Is there a complete gap above band 6 of a rhombohedral lattice with space group R3̄c?

An atom in the infinite continuum has H = −∇² + V with

V = 2 [cos(3x − 2y − z) − cos(3x − y + z) − cos(2x − 3y − z) + cos(2x + y + z) + cos(x − 3y + z) − cos(x + 2y − z)].

The coordinates are the phases bᵢ·r of the conventional cell's reciprocal basis, so ∇² = ∂x² + ∂x∂y + ∂y² + 0.75∂z², with energies in units of ħ²b₁²/2m. Reciprocal vectors G = (h, j, l) have integer entries with j + l − h divisible by 3, and |G|² = h² + hj + j² + 0.75l². Bound Δ = min E₇(k) − max E₆(k), over the whole Brillouin zone of the primitive cell. Γ is the point k = 0.

Bounds are rounded outwards (lower ones down, upper ones up), and squared distances are rounded up. Percentages and bounds on Δ come from the printed numbers, unless marked “before rounding” or “by slope”.

Term by term V ≥ −(2×6) = −12, and subdividing the cell proves V ≥ v = −8.79. Treated as separate oscillators (uncertified), the wells give Δ ≈ 3.4.

well at (in units of π) | per primitive cell | V | curvatures κ | quanta √(2κ) | lowest level
(0, 0.44, 1/2) | 6 | −8.78 | 5.82, 30.0, 32.2 | 3.41, 7.75, 8.02 | 0.81

Symmetry and time reversal leave 1/12 of the zone, a polyhedron with corners (1/2, 1/2, 1/6), (1/2, 1/2, −1/6), (1, 0, −1/6), (0, 0, 7/6), (0, 0, −7/6) and (1, 0, −1/2), where |k|² ≤ 19/16. Plane waves up to a cutoff give upper bounds. On the rest H(k) ≥ d(G) = (|G| − |k|max)² − 8.79. If every d exceeds 1.1, subtracting Σ V|G⟩⟨G|V/(d − 1.1) over them (Schur) gives a lower matrix, whose levels below 1.1 are lower bounds at every k. Where a coarse search puts the edges, the two matrices give:

G² up to | waves | least d | E₆ at (1/2, 0, 1/2) | E₇ at (1, 0, −1/3)
4.75 | 25 | (√6.75 − 1.09)² − 8.79 ≈ −6.5 | ≤ 1.141, no lower bound | ≤ 1.246, no lower bound
10 | 75 | (√12 − 1.09)² − 8.79 ≈ −3.2 | ≤ 0.271, no lower bound | ≤ 0.693, no lower bound
16.75 | 135 | (√18.75 − 1.09)² − 8.79 ≈ 1.7 | [−2.249, −0.110] | [−2.183, 0.500]
28 | 287 | (√28.75 − 1.09)² − 8.79 ≈ 9.5 | [−0.370, −0.298] | [0.339, 0.377]
37.75 | 443 | (√39 − 1.09)² − 8.79 ≈ 17.8 | [−0.3338, −0.3257] | [0.3589, 0.3644]

With 443 waves, the symmetry points and corners show that Δ ≤ 0.437 + 0.334 = 0.771:

k | levels for V = 0 | lower bands, roughly | E₆ | E₇
Γ | 0, 7/4 (×6) | −1.60, −0.89, −0.78, −0.78, −0.48 | [−0.483, −0.477] | [0.980, 0.985]
(1/2, 0, 1/2) | 7/16 (×2), 31/16 (×4), 39/16 (×4) | −1.30, −1.30, −0.85, −0.85, −0.33 | [−0.334, −0.325] | [0.699, 0.706]
(1/2, 1/2, 0) | 3/4 (×2), 1 (×2), 9/4 (×2), 5/2 (×4) | −1.25, −1.09, −0.95, −0.75, −0.60 | [−0.600, −0.588] | [0.736, 0.744]
(1, 0, −1/2) | 19/16 (×6), 27/16 (×2) | −0.99, −0.99, −0.99, −0.99, −0.62 | [−0.626, −0.615] | [0.429, 0.437]
(1/2, 1/2, 1/6) | 37/48 (×3), 61/48, 109/48 (×4) | −1.23, −1.08, −1.04, −0.68, −0.65 | [−0.510, −0.499] | [0.651, 0.658]
(1, 0, −1/6) | 49/48 (×4), 73/48 (×3) | −1.12, −1.11, −0.82, −0.76, −0.76 | [−0.698, −0.688] | [0.433, 0.440]

In between, use that H(k) − |k|² is affine in k. Cut the domain into eight cells and freeze the six lowest states of each centre. Their top Ritz value is at least E₆ and convex in k, so the corners prove E₆ ≤ 0.449:

corners (worst 6 cells) | top Ritz value there
(1/4, 1/4, −1/2), (1, 0, −1/6), (0, 0, 0), (0, 0, −7/6) | −0.312, −0.074, 0.058, 0.449
(1/4, 1/4, −1/2), (1, 0, −1/6), (0, 0, −7/6), (1, 0, −1/2) | −0.224, −0.182, 0.435, −0.438
(1/2, 1/2, 1/6), (1/2, 0, 1/2), (0, 0, 7/6), (0, 0, 0) | 0.012, −0.263, 0.389, 0.010
(1/4, 1/4, −1/2), (1/2, 1/2, −1/6), (0, 0, −7/6), (1, 0, −1/2) | −0.287, −0.024, 0.341, −0.342
(1/2, 1/2, 1/6), (1, 0, −1/6), (0, 0, 0), (1/4, 1/4, −1/2) | −0.243, −0.407, −0.003, −0.097
(1/2, 1/2, 1/6), (1, 0, −1/6), (1/2, 0, 1/2), (0, 0, 0) | −0.287, −0.345, −0.066, −0.007

For E₇, cut the domain afresh, and in each cell add to the lower matrix a large multiple of the projector on the centre's six lowest states. That has rank six, so the least eigenvalue μ is still at most E₇. For any point c, μ − |k − c|² is concave in k, so its least value at the corners bounds the whole cell. With rounded entries this gives E₇ ≥ −0.200:

corners (worst 6 cells) | μ there | c | squared distance to c | least difference
(1/4, 1/4, −1/2), (1, 0, −1/6), (0, 0, 0), (0, 0, −7/6) | 0.645, 0.203, 0.593, 0.279 | (0.52, 0, −0.64) | 0.083, 0.399, 0.578, 0.479 | −0.200
(1/2, 1/2, 1/6), (1/2, 1/2, −1/6), (0, 0, −7/6), (1, 0, −1/2) | 0.468, 0.515, 0.206, 0.363 | (0.22, 0.22, −0.58) | 0.654, 0.364, 0.404, 0.490 | −0.198
(1/4, 1/4, −1/2), (1/2, 0, −2/3), (0, 0, −7/6), (1, 0, −1/2) | 0.557, 0.557, 0.291, 0.239 | (0.52, 0, −0.82) | 0.145, 0.019, 0.361, 0.308 | −0.070
(1/2, 1/2, 1/6), (1/2, 0, 1/2), (0, 0, 7/6), (0, 0, 0) | 0.421, 0.689, 0.281, 0.611 | (0.23, 0.23, 0.71) | 0.441, 0.097, 0.316, 0.537 | −0.035
(1/4, 1/4, −1/2), (1, 0, −1/6), (1/2, 0, −2/3), (1, 0, −1/2) | 0.634, 0.238, 0.445, 0.407 | (0.87, 0, −0.3) | 0.322, 0.031, 0.238, 0.047 | 0.207
(1/2, 1/2, 1/6), (1, 0, −1/6), (1/4, 1/4, −1/2), (1, 0, −1/2) | 0.606, 0.391, 0.491, 0.260 | (0.81, 0.11, −0.41) | 0.377, 0.072, 0.261, 0.034 | 0.226

Conversely, E₆ ≥ −0.295 at (1/16, 0, 1/2), found by the bisection below, and E₇ ≤ 0.3644 at (1, 0, −1/3), so Δ ≤ 0.6594. The slack is the distance to that, as a share of its size. Now bisect the worst cell repeatedly, each half keeping its parent's bound if that is better. Here the corner values and distances aren't rounded. For comparison, the last column uses only that √(E + 8.79) has slope at most 1 in k, with at least as many cells.

cells | max E₆ ≤ | min E₇ ≥ | Δ ≥ | slack | time | Δ ≥, by slope
3 + 3 | 1.802 | −1.369 | −3.171 | 581% | 0.4 s | −11.870
8 + 8 | 0.449 | −0.198 | −0.647 | 198% | 1.5 s | −8.322
40 + 40 | −0.118 | 0.321 | 0.439 | 33% | 9.0 s | −3.765
200 + 200 | −0.267 | 0.358 | 0.625 | 5.2% | 43 s | −1.581
800 + 200 | −0.286 | 0.358 | 0.644 | 2.3% | 67 s | −0.576

So 0.644 ≤ Δ ≤ 0.6594, and the gap is complete. Before rounding, the cutoff's uncertainty in the two levels behind the upper bound makes up 92% of this interval. The cells that could still hold the edges are too spread out to locate them. The symmetry points and corners alone overestimate Δ by at least 0.429 + 0.325 − 0.6594 = 0.0946. The oscillator estimate is about 5.2 to 5.3 times the gap.

The same proof at other depths gives:

V scaled by | max E₆ | min E₇ | Δ
0.25 | [2.399, 2.442] | [1.282, 1.284] | [−1.160, −1.115]
0.5 | [1.698, 1.726] | [1.121, 1.124] | [−0.605, −0.574]
0.75 | [0.773, 0.793] | [0.824, 0.826] | [0.031, 0.053]
1 | [−0.295, −0.286] | [0.358, 0.3644] | [0.644, 0.6594]

The gap opens between 0.5 and 0.75 times this depth.